Gap of a frustration-free condensate with 4 modes

N bosons with annihilators a, b, c, d have the Hamiltonian H/N, where H = B₁†B₁ + B₂†B₂ + B₃†B₃ + B₄†B₄ and
B₁ = ac − 2b²
B₂ = ad − b²
B₃ = bc − 2bd
B₄ = c² − 2cd
Bound the least nonzero level Δ as N → ∞.

All bounds are rounded outwards (lower ones down, upper ones up). The percentage width comes from the printed bounds.

H is a sum of positive terms hᵢⱼ, one for each pair of particles. On monomials in the creation operators it acts by differentiation, and is an integer matrix. It conserves n(b) + 2n(c) + 2n(d). Two particles: H = [[1,0,−4], [0,1,−2], [−2,−1,10]] on ac,ad,b²; H = [[1,−2], [−2,4]] on bc,bd; H = [[2,−2], [−4,4]] on c²,cd; and H = 0 on any other pair. So a pair term has norm 11.

Upper bounds. A condensate φ on which every B vanishes has zero energy. Move one boson to an eigenvector of the weighted sum of ∇B∇Bᵀ/|φ|². That state is an eigenstate of H/N up to an error of order 1/√N, so each nonzero eigenvalue x is at least Δ. A search for condensates with low x gave these examples. By amplitudes a:b:c:d,
1:0:0:0 has [[0,0,0,0], [0,0,0,0], [0,0,1,0], [0,0,0,1]], x²(x − 1)² = 0, so Δ ≤ 1.
0:0:0:1 has [[1,0,0,0], [0,4,0,0], [0,0,4,0], [0,0,0,0]], x(x − 1)(x − 4)² = 0, so Δ ≤ 1.
0:0:2:1 has [[5,0,0,0], [0,0,0,0], [0,0,4,−8], [0,0,−8,16]]/5, x²(x − 1)(x − 4) = 0, so Δ ≤ 1.
36:6:2:1 has [[5,−60,72,36], [−60,720,−864,−432], [72,−864,1336,−80], [36,−432,−80,1456]]/1337, x²(1337x − 1496)(1337x − 2021) = 0, so Δ ≤ 1.119.
1:1:2:1 has [[5,−10,2,1], [−10,20,−4,−2], [2,−4,6,−10], [1,−2,−10,21]]/7, x²(7x − 26)² = 0, so Δ ≤ 26/7.
1:2:8:4 has [[80,−80,8,4], [−80,80,−8,−4], [8,−8,69,−136], [4,−4,−136,273]]/85, x²(85x − 161)(85x − 341) = 0, so Δ ≤ 161/85.

Lower bounds. H² sums products of pair terms that coincide (≥ 0), share one particle (T) or are disjoint (R ≥ 0). If T + tR ≥ κH for n particles and some fixed t, averaging over the n-subsets of N particles gives T + tR(n − 3)/(N − 3) ≥ κH(N − 2)/(n − 2). For large N the left side is at most H², so Δ ≥ κ/(n − 2). For n = 3, κ is the least generalized eigenvalue away from the zero mode. On the classes of connected states on which H acts:
a²c,a²d,ab²: H = [[2,0,−4], [0,2,−2], [−4,−2,10]], T = [[2,0,−4], [0,2,−2], [−4,−2,10]], (κ − 1)² = 0, κ = 1
abc,abd,b³: H = [[2,−2,−12], [−2,5,−6], [−2,−1,30]], T = [[18,4,−240], [4,12,−120], [−40,−20,600]], (3κ − 5)(κ − 20) = 0, κ = 5/3
ac²,acd,ad²,b²c,b²d: H = [[4,−2,0,−4,0], [−4,6,0,−2,−4], [0,0,2,0,−2], [−4,−1,0,12,−4], [0,−2,−2,−4,18]], T = [[10,−8,0,−16,24], [−16,18,0,18,−44], [0,0,2,8,−18], [−16,9,8,58,−96], [24,−22,−18,−96,202]], (κ − 1)(14κ³ − 211κ² + 430κ + 67) = 0, κ = −0.1453
bc²,bcd,bd²: H = [[4,−4,0], [−8,9,−4], [0,−2,8]], T = [[26,−30,16], [−60,72,−48], [16,−24,32]], 2κ² − 21κ + 36 = 0, κ = (21 − 3√17)/4
c³,c²d,cd²: H = [[6,−4,0], [−12,10,−4], [0,−4,8]], T = [[48,−40,16], [−120,104,−48], [48,−48,32]], κ² − 12κ + 16 = 0, κ = 6 − 2√5
That proves nothing.
For n = 4, t = 1, κ is the least generalized eigenvalue away from the zero mode. On the worst classes of connected states on which H acts:
a³c,a³d,a²b²: H = [[3,0,−4], [0,3,−2], [−6,−3,10]], T + R = [[6,0,−8], [0,6,−4], [−12,−6,20]], (κ − 2)² = 0, κ = 2
a²bc,a²bd,ab³: H = [[3,−2,−12], [−2,6,−6], [−4,−2,30]], T + R = [[38,8,−252], [8,26,−126], [−84,−42,630]], (7κ − 22)(κ − 21) = 0, κ = 22/7
a²c²,a²cd,a²d²,ab²c,ab²d,b⁴: H = [[6,−2,0,−4,0,0], [−4,8,0,−2,−4,0], [0,0,4,0,−2,0], [−8,−2,0,13,−4,−24], [0,−4,−4,−4,19,−12], [0,0,0,−2,−1,60]], T + R = [[28,−16,0,−28,24,96], [−32,44,0,12,−56,96], [0,0,12,8,−24,24], [−56,12,16,140,−80,−1440], [48,−56,−48,−80,260,−720], [16,8,4,−120,−60,3000]], (κ² − 53κ + 140)(18κ³ − 375κ² + 1778κ − 1840) = 0, κ = 1.444
abc²,abcd,abd²,b³c,b³d: H = [[6,−4,0,−12,0], [−8,11,−4,−6,−12], [0,−2,10,0,−6], [−4,−1,0,33,−6], [0,−2,−2,−6,42]], T + R = [[76,−38,16,−312,120], [−76,130,−48,−30,−444], [16,−24,74,48,−222], [−104,−5,16,834,−408], [40,−74,−74,−408,1446]], (κ − 21)(205κ³ − 10558κ² + 119674κ − 325156) = 0, κ = 4.051
ac³,ac²d,acd²,ad³,b²c²,b²cd,b²d²: H = [[9,−4,0,0,−4,0,0], [−12,13,−4,0,−2,−4,0], [0,−4,11,0,0,−2,−4], [0,0,0,3,0,0,−2], [−6,−1,0,0,16,−6,0], [0,−4,−2,0,−12,24,−8], [0,0,−2,−3,0,−4,26]], T + R = [[90,−64,16,0,−48,40,0], [−192,170,−72,0,60,−84,48], [48,−72,86,0,32,−16,−88], [0,0,0,6,0,8,−36], [−72,30,16,0,212,−204,48], [120,−84,−16,24,−408,516,−352], [0,24,−44,−54,48,−176,532]], κ = 0.5178
c⁴,c³d,c²d²,cd³: H = [[12,−6,0,0], [−24,18,−8,0], [0,−12,18,−6], [0,0,−4,12]], T + R = [[216,−144,48,0], [−576,456,−240,48], [288,−360,336,−144], [0,48,−96,96]], (κ − 12)(κ² − 30κ + 96) = 0, κ = 15 − √129
So Δ ≥ 0.258.

Lower bounds on Δ as n grows. Knabe's version uses only the n-particle gap ε and the pair term's norm, and the other columns are κ/(n − 2):
n | largest matrix | gap ε of H ≥ | Knabe (ε − 11)/(n − 2) | t = 0 | t = 1 | t = 100 | seconds
3 | 5 | 1.805 | none | fails (≈ −0.15) | fails (≈ −0.15) | fails (≈ −0.15) | 0.01
4 | 7 | 2.733 | none | 0.134 | 0.258 | 0.844 | 0.05
5 | 9 | 3.715 | none | 0.285 | 0.460 | 0.965 | 0.08
7 | 15 | 5.713 | none | 0.458 | 0.646 | 0.989 | 0.1
10 | 26 | 8.715 | none | 0.594 | 0.761 | 0.9942 | 0.2
15 | 51 | 13.71 | 0.208 | 0.710 | 0.843 | 0.9966 | 0.3
25 | 126 | 23.71 | 0.552 | 0.813 | 0.907 | 0.9981 | 2

So 0.9981 ≤ Δ ≤ 1, a width of 0.19% of the upper bound. A worst state (uncertified) at n = 25, t = 100 has mean composition 4:≈0:≈0:96%, against 0:0:0:100% for the nearest tied best condensate above.